Bounds on the spin states of a dimer of σ-bonded four-orbital ions with six electrons

The cluster has eight orbitals and six electrons, with model parameters in eV:
- ion A: orbitals σ, a, b and c at ε = 0; U = 1.5, J = 0.3
- ion B: orbitals σ, a, b and c at ε = −1; U = 1.5, J = 0.3
Each atom has Σ εᵢnᵢ + U Σ nᵢ↑nᵢ↓, plus Kanamori's (U − 5J/2)nᵢnⱼ − 2J Sᵢ·Sⱼ + J(c†ᵢ↑c†ᵢ↓cⱼ↓cⱼ↑ + h.c.) for each pair of its orbitals. The hopping −t Σσ (c†ᵢσ cⱼσ + h.c.) has t = 1.4 for A(σ)–B(σ).

E(S) is this finite model's lowest energy with total spin S, measured from 0.2 eV, the rounded minimum without hopping. Which spin is lowest, and how much of the Hilbert space does a proof need?

Bounds are rounded outwards (lower ones down, upper ones up, after a tiny safety margin that can shift even round values). Differences and percentages come from the printed numbers.

Write n(s) for an atom with n electrons and spin s. The atomic multiplets used below are
- A: 1(1/2) at 0; 2(1) at 0.6; 2(0) at 1.2; 3(3/2) at 1.8; 3(1/2) at 2.7 and 3.6; 4(1) at 4.8 and 5.4
- B: 2(1) at −1.4; 3(3/2) at −1.2; 3(1/2) at −0.3; 4(2) at −0.4; 4(1) at 0.8 and 1.4; 4(0) at 1.4; 5(3/2) at 2.8; 5(1/2) at 3.7

Sort the states of spin S into classes by the multiplet on each atom. If a state's parts have lengths xₖ, then ⟨H⟩ ≥ Σ fₖxₖ² − 2Σ τₖₗxₖxₗ, where fₖ is class k's atomic energy and τₖₗ, for l < k, is the norm of the hopping between two classes. So this comparison matrix's lowest eigenvalue bounds E(S) from below. H also conserves the parity of the electron count in each of {A(σ), B(σ)}, A(a), A(b), A(c), B(a), B(b) and B(c), so each parity sector can have its own matrix, and E(S) is at least the least of their bounds. Numerically a lowest state lies in (even, odd, odd, even, even, odd, odd) for S = 0 and (even, even, odd, even, odd, odd, odd) for S = 1 and 2. There the matrix has 10 classes for S = 0, 10 classes for S = 1 and six classes for S = 2, of which the table lists the main ones.

class | A B | f | τ to earlier rows, S = 0 | τ to earlier rows, S = 1 | τ to earlier rows, S = 2 | x² at the bound, S = 1 | true weight
1 | 2(1) 4(2) | 0 | no such state | – | – | 0.408 | 0.558
2 | 3(3/2) 3(3/2) | 0.4 | – | no such state | no such state | – | –
3 | 2(0) 4(2) | 0.6 | no such state | no such state | – | – | –
4 | 2(1) 4(1) | 1.2 | 1.14 to 2 | – | – | 0.113 | 0.039
5 | 3(1/2) 3(3/2) | 1.3 | no such state | 1.28 to 1, 0.572 to 4 | 0.990 to 1, 0.808 to 3, 0.990 to 4 | 0.152 | 0.172
6 | 2(0) 4(1) | 1.8 | no such state | 0.808 to 5 | no such state | 0.092 | 0.054
7 | 2(1) 4(1) | 1.8 | 1.14 to 2 | no such state | no such state | – | –
8 | 3(1/2) 3(1/2) | 2.2 | 0.808 to 4, 0.808 to 7 | 1.14 to 4, 0.808 to 6 | no such state | 0.029 | <10⁻⁵
9 | 3(1/2) 3(3/2) | 2.2 | no such state | 0.904 to 1, 0.404 to 4, 0.572 to 6 | 0.700 to 1, 0.572 to 3, 0.700 to 4 | 0.046 | 0.051
10 | 2(0) 4(0) | 2.4 | 1.40 to 8 | no such state | no such state | – | –
11 | 1(1/2) 5(3/2) | 2.6 | no such state | 1.57 to 1, 0.700 to 4, 0.990 to 6 | 1.21 to 1, 0.990 to 3, 1.21 to 4 | 0.115 | 0.126
12 | 4(1) 2(1) | 3.2 | 1.14 to 2, 0.808 to 8 | no such state | no such state | – | –
13 | 1(1/2) 5(1/2) | 3.5 | no such state | 1.40 to 4, 0.990 to 6 | no such state | 0.026 | <10⁻⁵
14 | 4(1) 2(1) | 3.8 | 1.14 to 2, 0.808 to 8 | no such state | no such state | – | –
the rest | … | … | … | … | … | 0.019 | <0.0001

With their entries unrounded, the whole matrices' lowest eigenvalues are at least −1.581, −1.918 and −1.662. Next, keep all states below a cut in f. Alone they give an upper bound. Keeping their coupling to the rest, whose own block is replaced by floors from its comparison matrix, gives a lower bound. For S = 1 the cuts keep 22, 799 and 1404 of 1512 states. The last row is a verified diagonalization, and the others took 15 s in all.

method | E(0) | E(1) | E(2)
classes by charge alone | ≥ −2.019 | ≥ −2.656 | ≥ −2.625
classes by multiplet | ≥ −3.411 | ≥ −4.456 | ≥ −3.325
classes by multiplet and parity | ≥ −1.604 | ≥ −1.952 | ≥ −1.662
cut at 1 eV | [−1.604, 0.401] | [−1.952, −0.405] | [−1.662, −0.809]
cut at 3 eV | [−1.604, −0.925] | [−1.727, −1.726] | [−1.662, −1.661]
cut at 6 eV | [−1.406, −1.405] | [−1.727, −1.726] | [−1.662, −1.661]
all states | [−1.4055, −1.4054] | [−1.7264, −1.7263] | [−1.6620, −1.6619]

For S = 1 the multiplet bound in the sector shown misses the last row's upper end by 0.1917 eV, or 11% of |E(1)|, which measures the gain from hopping. Making the true state's couplings between classes all negative changes nothing, so the slack comes from its parts not attaining the norms and floors. Finer classes needn't help: for S = 0, 1 and 2, splitting the charge classes by multiplet lowers the bound. The ground state is a triplet, as the same diagonalization puts the spins not shown at or above −1.22 eV, and the quintet is 64.3 to 64.5 meV higher. Given its upper bound, the rows down to classes by multiplet and parity already exclude the other spins shown.

With every hopping scaled, the bound by multiplet and parity and a Lanczos vector give these brackets.

factor | E(0) | E(1) | E(2) | width/|E(1)|
0.25 | [0.20685, 0.20754] | [−0.15607, −0.15544] | [−0.174, −0.156] | 0.41%
0.5 | [−0.255, −0.237] | [−0.583, −0.564] | [−0.578, −0.478] | 3.4%
1.5 | [−3.683, −2.702] | [−3.819, −3.035] | [−2.99039, −2.99038] | 26%
2 | [−6.094, −4.045] | [−5.731, −4.389] | [−4.35503, −4.35502] | 31%